Onsager's lower bound for Rg²⁷⁺

The roentgenium ion Rg²⁷⁺ has 84 electrons and a fixed nucleus, with H = Σᵢ(−½∇ᵢ² − 111/rᵢ) + W (continuum, nonrelativistic, atomic units), where W sums 1/rᵢⱼ over 3486 pairs. Bound its lowest energy E by replacing W with a one-electron potential.

Bounds are rounded outwards (lower ones down, upper ones up). Gaps and percentages come from the printed numbers.

The Hartree–Fock determinant [Xe] 4f¹⁴ 5d¹⁰ 5f⁶ ⁷F gives E ≤ −39795. Its repulsion, 12566, is a spherical Hartree energy of 13125 less X = 559 for exchange and self-interaction. Dropping W leaves hydrogenic shells with 2, 8, 18, 32 and 24 electrons, so E ≥ −111²(2/2 + 8/8 + 18/18 + 32/32 + 24/50) ≥ −55199.

Smear each electron into a unit cloud ∝ exp(−|x − xᵢ|²/s²). By Newton's theorem two clouds repel by at most 1/rᵢⱼ, and the 84 clouds minus any screening charge σ have positive Coulomb energy, a square that we drop. If σ is a sum of Gaussians with charges q and radii a,

W ≥ Σᵢu(rᵢ) − D,  u(r) = Σq erf(r/√(a² + s²))/r − 1/(√(2π)s),  D = ΣΣqq′/√(π(a² + a′²)).

The electrons are now independent, so E is at least the sum of the 84 lowest levels of −½∇² − 111/r + u, less D. One Gaussian, with q = 69.9, a = 0.17 and s = 0.043, makes u = 69.9 erf(r/√0.030749)/r − 1/(0.043√(2π)) and D = 69.9²/(0.17√(2π)) ≤ 11466.10. Sturm counts bound the levels from below, per electron: 1s² −5721.17, 2s² −1115.54, 2p⁶ −1111.10, 3s² −314.58, 3p⁶ −306.80, 3d¹⁰ −290.16, 4s² −117.03, 4p⁶ −110.92, 4d¹⁰ −97.70, 4f¹⁴ −74.56, 5s² −66.60, 5p⁶ −63.85, 5d¹⁰ −58.29, 5f⁶ −49.76, so E ≥ −30029.76 − 11466.10 ≥ −41496.

Mean radii run from 0.014 to 0.61, so let each electron take, at each r, the allowed s that makes u largest. Each row refits the parameters (the first four rows start from the later ones), and its gap is measured from −39795.

Gaussians in σ | total charge | allowed widths | E ≥ | gap | gap/X | seconds
1 | 69.9 | 0.043 | −41496 | 1701 | 3.04 | 1
5 | 84.27 | 0.035 | −40881 | 1086 | 1.94 | 0.9
4 | 84.3 | 0.021, 0.068 | −40523 | 728 | 1.30 | 1
5 | 83.8 | 0.016, 0.039, 0.097 | −40431 | 636 | 1.14 | 1
1 | 68.5 | all | −41201 | 1406 | 2.52 | 0.4
2 | 79 | all | −40437 | 642 | 1.15 | 0.6
3 | 82.9 | all | −40350 | 555 | 0.993 | 2
4 | 83.9 | all | −40337 | 542 | 0.970 | 2
5 | 83.8 | all | −40335 | 540 | 0.966 | 3

Of the first row's gap, more Gaussians alone remove 36%, free widths alone 17%, and both 68%.

With the single width 0.035, (q, a) = (0.87, 0.033), (4.2, 0.044), (12.4, 0.076), (32.2, 0.18), (34.6, 0.46) gives D ≤ 12517.58 and, per electron, the lower bounds 1s² −5622.33, 2s² −1053.02, 2p⁶ −1039.19, 3s² −303.72, 3p⁶ −292.30, 3d¹⁰ −266.62, 4s² −108.64, 4p⁶ −102.48, 4d¹⁰ −89.67, 4f¹⁴ −70.71, 5s² −50.98, 5p⁶ −48.18, 5d¹⁰ −42.70, 5f⁶ −35.39, so E ≥ −28362.46 − 12517.58 ≥ −40881.

The last row's (q, a) = (1.6, 0.013), (4.9, 0.034), (13.1, 0.08), (31.5, 0.19), (32.7, 0.46) gives D ≤ 12945.36 (the unrounded sum of self-energies near 78.6, 282, 856, 2083, 927 and cross terms near 243, 292, 299, 128, 833, 902, 392, 2259, 1035, 2335). At a few radii, with one term for each Gaussian and the smeared electron's self-energy last, adding the terms as rounded:

r | best s | u(r) | screened charge 111 − ru
0.01 | 0.0097 | 99 + 152 + 182 + 187 + 80 − 41 = 659 | 104.4
0.02 | 0.012 | 71 + 139 + 179 + 186 + 80 − 33 = 622 | 98.6
0.05 | 0.021 | 31.9 + 90.5 + 159.1 + 181.8 + 79.8 − 19.0 = 524.1 | 84.8
0.1 | 0.033 | 16.0 + 48.9 + 117.6 + 169.0 + 78.8 − 12.1 = 418.2 | 69.2
0.2 | 0.057 | 8.0 + 24.5 + 65.2 + 133.3 + 74.9 − 7.0 = 298.9 | 51.2
0.5 | 0.14 | 3.20 + 9.80 + 26.20 + 62.83 + 56.15 − 2.85 = 155.33 | 33.3
1 | 0.34 | 1.60 + 4.90 + 13.10 + 31.49 + 32.26 − 1.17 = 82.18 | 28.8

Its lowest levels, beside those of the bare nucleus:

subshell | electrons | −111²/2n² | level ≥ | running sum
1s | 2 | −6161 | −5515.48 | −11030.96
2s | 2 | −1540 | −1022.91 | −13076.78
2p | 6 | −1540 | −998.69 | −19068.92
3s | 2 | −685 | −296.81 | −19662.54
3p | 6 | −685 | −284.02 | −21366.66
3d | 10 | −685 | −259.57 | −23962.36
4s | 2 | −385 | −103.04 | −24168.44
4p | 6 | −385 | −96.64 | −24748.28
4d | 10 | −385 | −84.43 | −25592.58
4f | 14 | −385 | −67.21 | −26533.52
5s | 2 | −246 | −43.77 | −26621.06
5p | 6 | −246 | −40.84 | −26866.10
5d | 10 | −246 | −35.40 | −27220.10
5f | 6 | −246 | −28.23 | −27389.48

So E ≥ −27389.48 − 12945.36 ≥ −40335, and the gap of 540 is 1.4% of the upper bound's size and 4.3% of the repulsion. Deleting each Gaussian in turn, without refitting, costs 76, 345, 1153, 2633 and 1017.

Evaluating each step in the determinant splits the gap (uncertified):

source | first row | last row
smearing | 687 | 235
square: clouds about their spherical mean | 423 | 300
square: that mean minus σ | 514 | 1
the rest: orbital relaxation, mesh and rounding | 77 | 4

The hole energy, u minus the potential of σ, stands in for exchange. Per electron:

orbital | ⟨r⟩ | s there | exchange | hole energy | ratio
1s | 0.014 | 0.011 | −39.3 | −59.8 | 1.5
2s | 0.057 | 0.023 | −16.7 | −28.9 | 1.7
2p | 0.048 | 0.020 | −16.7 | −32.1 | 1.9
3s | 0.14 | 0.043 | −8.86 | −16.0 | 1.8
3p | 0.13 | 0.040 | −8.74 | −16.9 | 1.9
3d | 0.11 | 0.036 | −8.63 | −17.8 | 2.1
4s | 0.29 | 0.079 | −4.89 | −8.95 | 1.8
4p | 0.28 | 0.076 | −4.74 | −9.15 | 1.9
4d | 0.27 | 0.073 | −4.50 | −9.32 | 2.1
4f | 0.25 | 0.068 | −4.13 | −9.47 | 2.3
5s | 0.54 | 0.15 | −2.48 | −4.70 | 1.9
5p | 0.55 | 0.16 | −2.32 | −4.66 | 2.0
5d | 0.57 | 0.16 | −2.00 | −4.49 | 2.2
5f | 0.61 | 0.17 | −1.79 | −4.14 | 2.3

Summed over the determinant's electrons, hole energies overshoot exchange by 41, 117, 155, 158 and 57 in shells n = 1, 2, 3, 4 and 5. The gap is 20 times the 5f orbital's binding energy, 26.9, far too coarse for ionization energies.